Ground-state bootstrap of an anharmonic well in a magnetic field

A spinless particle of unit mass and charge moves in ℝ², with ħ = 1, in a uniform field B = 0.5 across the plane. H = ½(p − A)² + V, with A = ½B(−y, x) and
  V = 0.5(x² + y²) + 0.5(x²y − y³/3) + 0.25(x⁴ + y⁴).
Bound the ground energy E₀ on both sides.

Bounds, including those on V and trial energies, are rounded outwards (lower ones down, upper ones up). Widths and growth factors come from the printed numbers, and keep two significant digits.

Expanded,
  H = 0.5p_x² + 0.5p_y² − 0.25xp_y + 0.25yp_x + 0.25x⁴ + 0.25y⁴ + 0.5x²y − (1/6)y³ + 0.53125x² + 0.53125y².
Means are averaged over the symmetry x → −x with complex conjugation. The equations of motion are
  i[H, x] = p_x + 0.25y
  i[H, y] = p_y − 0.25x
  i[H, p_x] = 0.25p_y − x³ − xy − 1.0625x
  i[H, p_y] = −0.25p_x − y³ − 0.5x² + 0.5y² − 1.0625y
and stationarity gives
  O = x: ⟨p_x⟩ + 0.25⟨y⟩ = 0
  O = p_y: (−4⟨p_x⟩ − 16⟨y³⟩ − 8⟨x²⟩ + 8⟨y²⟩ − 17⟨y⟩)/16 = 0
  O = xy: ⟨xp_y⟩ + ⟨yp_x⟩ − 0.25⟨x²⟩ + 0.25⟨y²⟩ = 0
  O = xp_x: (16⟨p_x²⟩ + 4⟨xp_y⟩ + 4⟨yp_x⟩ − 16⟨x⁴⟩ − 16⟨x²y⟩ − 17⟨x²⟩)/16 = 0
  O = yp_y: (16⟨p_y²⟩ − 4⟨xp_y⟩ − 4⟨yp_x⟩ − 16⟨y⁴⟩ − 8⟨x²y⟩ + 8⟨y³⟩ − 17⟨y²⟩)/16 = 0
No operator lowers the ground energy, so ⟨O†[H, O]⟩ ≥ 0:
  O = x − iy: −⟨xp_y⟩ + ⟨yp_x⟩ + 0.25⟨x²⟩ + 0.25⟨y²⟩ + 1 ≥ 0
  O = p_x + ip_y: (−4⟨p_x²⟩ − 4⟨p_y²⟩ + 16⟨x³p_y⟩ − 16⟨y³p_x⟩ − 8⟨x²p_x⟩ + 16⟨xyp_y⟩ + 8⟨y²p_x⟩ + 17⟨xp_y⟩ − 17⟨yp_x⟩ + 24⟨x²⟩ + 24⟨y²⟩ + 17)/16 ≥ 0
  O = p_x − ip_y: (4⟨p_x²⟩ + 4⟨p_y²⟩ − 16⟨x³p_y⟩ + 16⟨y³p_x⟩ + 8⟨x²p_x⟩ − 16⟨xyp_y⟩ − 8⟨y²p_x⟩ − 17⟨xp_y⟩ + 17⟨yp_x⟩ + 24⟨x²⟩ + 24⟨y²⟩ + 17)/16 ≥ 0
  O = p_x − ix: (−32⟨p_x²⟩ + 8⟨xp_y⟩ − 8⟨yp_x⟩ − 32⟨x⁴⟩ − 32⟨x²y⟩ + 14⟨x²⟩ + 16⟨y⟩ + 33)/32 ≥ 0
  O = p_y − iy: (−32⟨p_y²⟩ + 8⟨xp_y⟩ − 8⟨yp_x⟩ − 32⟨y⁴⟩ − 16⟨x²y⟩ + 16⟨y³⟩ + 14⟨y²⟩ − 16⟨y⟩ + 33)/32 ≥ 0
Products of x and p are Weyl-ordered.

The lowest Landau level and V ≥ −0.001, which a sum of squares proves, give E₀ ≥ 0.249. With mixed moments, H equals 1.12 + v†Gv, where the positive pivots of G's Gaussian elimination show that it is a sum of squares:
  v = (ip_y, p_x, y², x², y, ix, 1), G = [0.5, 0.103, −0.069, 0.205, 0.606, −0.125, −0.0562; 0.103, 0.5, 0, 0, 0.125, −0.606, 0; −0.069, 0, 0.25, 0, −1/12, 0, −0.103; 0.205, 0, 0, 0.25, 0.25, 0, −0.103; 0.606, 0.125, −1/12, 0.25, 0.73725, −0.152, −0.069; −0.125, −0.606, 0, 0, −0.152, 0.73725, 0; −0.0562, 0, −0.103, −0.103, −0.069, 0, 0.092], pivots ≈ 0.50, 0.48, 0.24, 0.16, 0.0028, 0.0027, 0.0071
So E₀ ≥ 1.12.

By themselves, squares O†O with O above weight 2 add nothing, since their leading terms can't cancel. They count in the rows that impose both ⟨O†O⟩ ≥ 0 and ⟨O†[H, O]⟩ ≥ 0. The weights are 1 for x and y and 2 for each momentum. The table has the least and greatest ⟨H⟩ that the constraints allow, for all O up to a weight, from exactly checked semidefinite duals. The width between them is relative to E₀ − min V ≈ 1.26.

constraints | free moments | lower | upper | width | seconds
squares only | 16 | 1.12 | none | — | 0.02
both, weight 2 | 13 | 1.12 | 1.53 | 0.33 | 0.04
both, weight 3 | 27 | 1.25721 | 1.2674 | 0.0081 | 0.1
both, weight 4 | 43 | 1.2581301 | 1.258213 | 6.6×10⁻⁵ | 0.4
both, weight 5 | 70 | 1.25813339 | 1.25813346 | 5.6×10⁻⁸ | 2

A trial state with 46 oscillator states a mode gives E₀ ≤ 1.25813340. With constraints left out at weight 3, each bound's distance from the opposite end of the best interval, [1.25813339, 1.25813340], grows by the factor in brackets:

restriction | lower | upper
momenta appear in no product | 1.2537 (×4.8) | 1.49 (×25)
no O above weight 2 mixes variables | 1.2567 (×1.6) | 1.275 (×1.8)
⟨O†[H, O]⟩ ≥ 0 only to weight 2, stationarity kept | 1.12 (×150) | 1.53 (×29)
⟨O†O⟩ only to weight 2 | 1.12 (×150) | 1.51 (×27)

With ⟨H⟩ at most the trial state's energy, the constraints bound other means, beside uncertified values.

mean of | certified at weight 3 | an optimum with squares only
L = xp_y − yp_x | [0.0010, 0.0032] | 0 within 10⁻⁴
x² + y² | [0.7090, 0.7132] | 0.82
y | [−0.0116, −0.0057] | 0 within 10⁻⁴
x² − y² | [−0.0021, 0.0039] | 0 within 10⁻⁴
(x² + y²)² | [0.961, 0.981] | 0.68

The trial states (x + iy)ᵐ exp(−(x² + y²)/4v) have energies
  m = 0: 0.25/v + 1.0625v + 1.5v² ≤ 1.270 at v = 0.35
  m = 1: 0.5/v − 0.25 + 2.125v + 4.5v² ≤ 2.454 at v = 0.32
At B = 0, weight 3 and a trial state put the ground energy in [1.2348, 1.2361], so the diamagnetic shift is in [0.02203, 0.02334]. In other fields, at weight 3:

B | E₀ | ⟨xp_y − yp_x⟩
0.25 | [1.240, 1.252] | [−0.0027, 0.0056]
0.75 | [1.2845, 1.2941] | [−0.0001, 0.0084]
1 | [1.3220, 1.3309] | [0.0011, 0.0096]